Four spins coupled to two boson modes

X and Z are Pauli matrices, a string is a product of them, and a₁ and a₂ annihilate bosons. Enclose the lowest eigenvalue E₀ of
  (a) H = −Z₁Z₄ − 2X₁ − 2X₂ − 2X₃ − 3X₄ + a₁†a₁ + (a₁ + a₁†)(Z₁ + Z₂ + 2Z₃) + 2a₂†a₂ + (a₂ + a₂†)(Z₁ − Z₂ + Z₃ − Z₄)
  (b) H = −Z₁Z₄ − 4X₁ − 2X₂ − 3X₃ − 2X₄ + a₁†a₁ + (a₁ + a₁†)(2Z₁ + Z₂ + Z₃) + a₂†a₂ + (a₂ + a₂†)(2Z₁ − Z₂ + Z₃ + Z₄)
  (c) H = −2Z₁Z₄ − 2X₁ − 3X₂ − 2X₃ − 2X₄ + 4a₁†a₁ + (a₁ + a₁†)(Z₁ + Z₂ + Z₃) + a₂†a₂ + (a₂ + a₂†)(Z₁ + 2Z₂ − Z₃ − Z₄)
  (d) H = −2Z₁Z₄ − 3X₁ − 3X₂ − 2X₃ − 4X₄ + a₁†a₁ + (a₁ + a₁†)(Z₁ + 2Z₂ + Z₃) + a₂†a₂ + (a₂ + a₂†)(Z₁ + Z₂ + Z₃ + Z₄)

Bounds are rounded outwards (lower ones down, upper ones up). Percentages come from the rounded numbers as printed.

(a) A mode of frequency ω that couples to a spin operator Q has ωa†a + (a + a†)Q = ω(a + Q/ω)†(a + Q/ω) − Q²/ω. The first term is nonnegative, and is dropped. Here Q²/ω is
  (Z₁ + Z₂ + 2Z₃)²/1 = 6 + 2Z₁Z₂ + 4Z₁Z₃ + 4Z₂Z₃, for a₁
  (Z₁ − Z₂ + Z₃ − Z₄)²/2 = 2 − Z₁Z₂ + Z₁Z₃ − Z₁Z₄ − Z₂Z₃ + Z₂Z₄ − Z₃Z₄, for a₂
so H ≥ −8 + K, with K = −2X₁ − 2X₂ − 2X₃ − 3X₄ − Z₁Z₂ − 5Z₁Z₃ − 3Z₂Z₃ − Z₂Z₄ + Z₃Z₄. On any set of mutually anticommuting strings P, Σ⟨P⟩² ≤ 1, because the operator Σ⟨P⟩P has the mean Σ⟨P⟩² and squares to that same number. These inequalities can be added with weights. The weighted sets
  2 × {X₁, Z₁Z₂}
  4 × {X₁, Z₁Z₃}
  6 × {X₃, Z₁Z₃}
  6 × {X₂, Z₂Z₃}
  3 × {X₄, Z₂Z₄}
  3 × {X₄, Z₃Z₄}
add up to 6⟨X₁⟩² + 6⟨X₂⟩² + 6⟨X₃⟩² + 6⟨X₄⟩² + 2⟨Z₁Z₂⟩² + 10⟨Z₁Z₃⟩² + 6⟨Z₂Z₃⟩² + 3⟨Z₂Z₄⟩² + 3⟨Z₃Z₄⟩² ≤ 24. By Cauchy–Schwarz, with each squared coupling divided by its coefficient in that sum,
  ⟨K⟩² ≤ 24·(4/6 + 4/6 + 4/6 + 9/6 + 1/2 + 25/10 + 9/6 + 1/3 + 1/3) = 208,
so E₀ ≥ −8 − 4√13 ≥ −22.4223.

For an upper bound, give the spins (⟨Z⟩, ⟨X⟩) = (−0.96, 0.28), (−0.96, 0.28), (−1, 0), (0, 1), so that ⟨Q⟩ is −3.92 for a₁ and −1 for a₂. A coherent state with a = −⟨Q⟩/ω adds −⟨Q⟩²/ω, and ⟨H⟩ = −2·0.28 − 2·0.28 − 3 − 15.3664 − 0.5 = −19.9864.

Hence −22.4223 ≤ E₀ ≤ −19.9864, a gap of 12% of the trial energy's depth below the mean over all spin states with no bosons (at 0).

(b) Here Q²/ω is
  (2Z₁ + Z₂ + Z₃)²/1 = 6 + 4Z₁Z₂ + 4Z₁Z₃ + 2Z₂Z₃, for a₁
  (2Z₁ − Z₂ + Z₃ + Z₄)²/1 = 7 − 4Z₁Z₂ + 4Z₁Z₃ + 4Z₁Z₄ − 2Z₂Z₃ − 2Z₂Z₄ + 2Z₃Z₄, for a₂
so H ≥ −13 + K, with K = −5Z₁Z₄ − 4X₁ − 2X₂ − 3X₃ − 2X₄ − 8Z₁Z₃ + 2Z₂Z₄ − 2Z₃Z₄. The weighted sets
  8 × {X₁, Z₁Z₃}
  5 × {X₃, Z₁Z₃}
  3 × {Z₁Z₄, X₁}
  5 × {Z₁Z₄, X₄}
  4 × {X₂, Z₂Z₄}
  3 × {X₃, Z₃Z₄}
add up to 8⟨Z₁Z₄⟩² + 11⟨X₁⟩² + 4⟨X₂⟩² + 8⟨X₃⟩² + 5⟨X₄⟩² + 13⟨Z₁Z₃⟩² + 4⟨Z₂Z₄⟩² + 3⟨Z₃Z₄⟩² ≤ 28. By Cauchy–Schwarz,
  ⟨K⟩² ≤ 28·(25/8 + 16/11 + 4/4 + 9/8 + 4/5 + 64/13 + 4/4 + 4/3) = 886543/2145,
so E₀ ≥ −33.3300.

For an upper bound, give the spins (⟨Z⟩, ⟨X⟩) = (−1, 0), (0.96, 0.28), (−0.96, 0.28), (−0.96, 0.28), so that ⟨Q⟩ is −2 for a₁ and −4.88 for a₂. Then ⟨H⟩ = −(−1)·(−0.96) − 2·0.28 − 3·0.28 − 2·0.28 − 4 − 23.8144 = −30.7344.

Hence −33.3300 ≤ E₀ ≤ −30.7344, a gap of 8.4% of the trial energy's depth below the mean over all spin states with no bosons (at 0).

(c) Here Q²/ω is
  (Z₁ + Z₂ + Z₃)²/4 = 3/4 + (1/2)Z₁Z₂ + (1/2)Z₁Z₃ + (1/2)Z₂Z₃, for a₁
  (Z₁ + 2Z₂ − Z₃ − Z₄)²/1 = 7 + 4Z₁Z₂ − 2Z₁Z₃ − 2Z₁Z₄ − 4Z₂Z₃ − 4Z₂Z₄ + 2Z₃Z₄, for a₂
so H ≥ −31/4 + K, with K = −2X₁ − 3X₂ − 2X₃ − 2X₄ − (9/2)Z₁Z₂ + (3/2)Z₁Z₃ + (7/2)Z₂Z₃ + 4Z₂Z₄ − 2Z₃Z₄. The weighted sets
  7 × {X₁, Z₁Z₂}
  2 × {X₂, Z₁Z₂}
  3 × {X₃, Z₁Z₃}
  7 × {X₂, Z₂Z₃}
  1 × {X₂, Z₂Z₄}
  7 × {X₄, Z₂Z₄}
  4 × {X₃, Z₃Z₄}
add up to 7⟨X₁⟩² + 10⟨X₂⟩² + 7⟨X₃⟩² + 7⟨X₄⟩² + 9⟨Z₁Z₂⟩² + 3⟨Z₁Z₃⟩² + 7⟨Z₂Z₃⟩² + 8⟨Z₂Z₄⟩² + 4⟨Z₃Z₄⟩² ≤ 31. By Cauchy–Schwarz,
  ⟨K⟩² ≤ 31·(4/7 + 9/10 + 4/7 + 4/7 + (81/4)/9 + (9/4)/3 + (49/4)/7 + 16/8 + 4/4) = 44981/140,
so E₀ ≥ −25.6747.

For an upper bound, give the spins (⟨Z⟩, ⟨X⟩) = (−0.96, 0.28), (−0.96, 0.28), (0.96, 0.28), (0.96, 0.28), so that ⟨Q⟩ is −0.96 for a₁ and −4.8 for a₂. Then ⟨H⟩ = −2·(−0.96)·0.96 − 2·0.28 − 3·0.28 − 2·0.28 − 2·0.28 − 0.25·0.9216 − 23.04 = −23.9472.

Hence −25.6747 ≤ E₀ ≤ −23.9472, a gap of 7.2% of the trial energy's depth below the mean over all spin states with no bosons (at 0).

(d) Here Q²/ω is
  (Z₁ + 2Z₂ + Z₃)²/1 = 6 + 4Z₁Z₂ + 2Z₁Z₃ + 4Z₂Z₃, for a₁
  (Z₁ + Z₂ + Z₃ + Z₄)²/1 = 4 + 2Z₁Z₂ + 2Z₁Z₃ + 2Z₁Z₄ + 2Z₂Z₃ + 2Z₂Z₄ + 2Z₃Z₄, for a₂
so H ≥ −10 + K, with K = −4Z₁Z₄ − 3X₁ − 3X₂ − 2X₃ − 4X₄ − 6Z₁Z₂ − 4Z₁Z₃ − 6Z₂Z₃ − 2Z₂Z₄ − 2Z₃Z₄. The weighted sets
  3 × {X₁, Z₁Z₂}
  2 × {X₃, Z₁Z₃}
  3 × {X₂, Z₂Z₃}
  2 × {Z₁Z₄, X₄}
  1 × {X₄, Z₂Z₄}
  1 × {X₄, Z₃Z₄}
add up to 2⟨Z₁Z₄⟩² + 3⟨X₁⟩² + 3⟨X₂⟩² + 2⟨X₃⟩² + 4⟨X₄⟩² + 3⟨Z₁Z₂⟩² + 2⟨Z₁Z₃⟩² + 3⟨Z₂Z₃⟩² + ⟨Z₂Z₄⟩² + ⟨Z₃Z₄⟩² ≤ 12. By Cauchy–Schwarz,
  ⟨K⟩² ≤ 12·(16/2 + 9/3 + 9/3 + 4/2 + 16/4 + 36/3 + 16/2 + 36/3 + 4 + 4) = 720,
so E₀ ≥ −10 − 12√5 ≥ −36.8329.

For an upper bound, give the spins (⟨Z⟩, ⟨X⟩) = (0.96, 0.28), (1, 0), (1, 0), (0.96, 0.28), so that ⟨Q⟩ is 3.96 for a₁ and 3.92 for a₂. Then ⟨H⟩ = −2·0.96·0.96 − 3·0.28 − 4·0.28 − 15.6816 − 15.3664 = −34.8512.

Hence −36.8329 ≤ E₀ ≤ −34.8512, a gap of 5.7% of the trial energy's depth below the mean over all spin states with no bosons (at 0).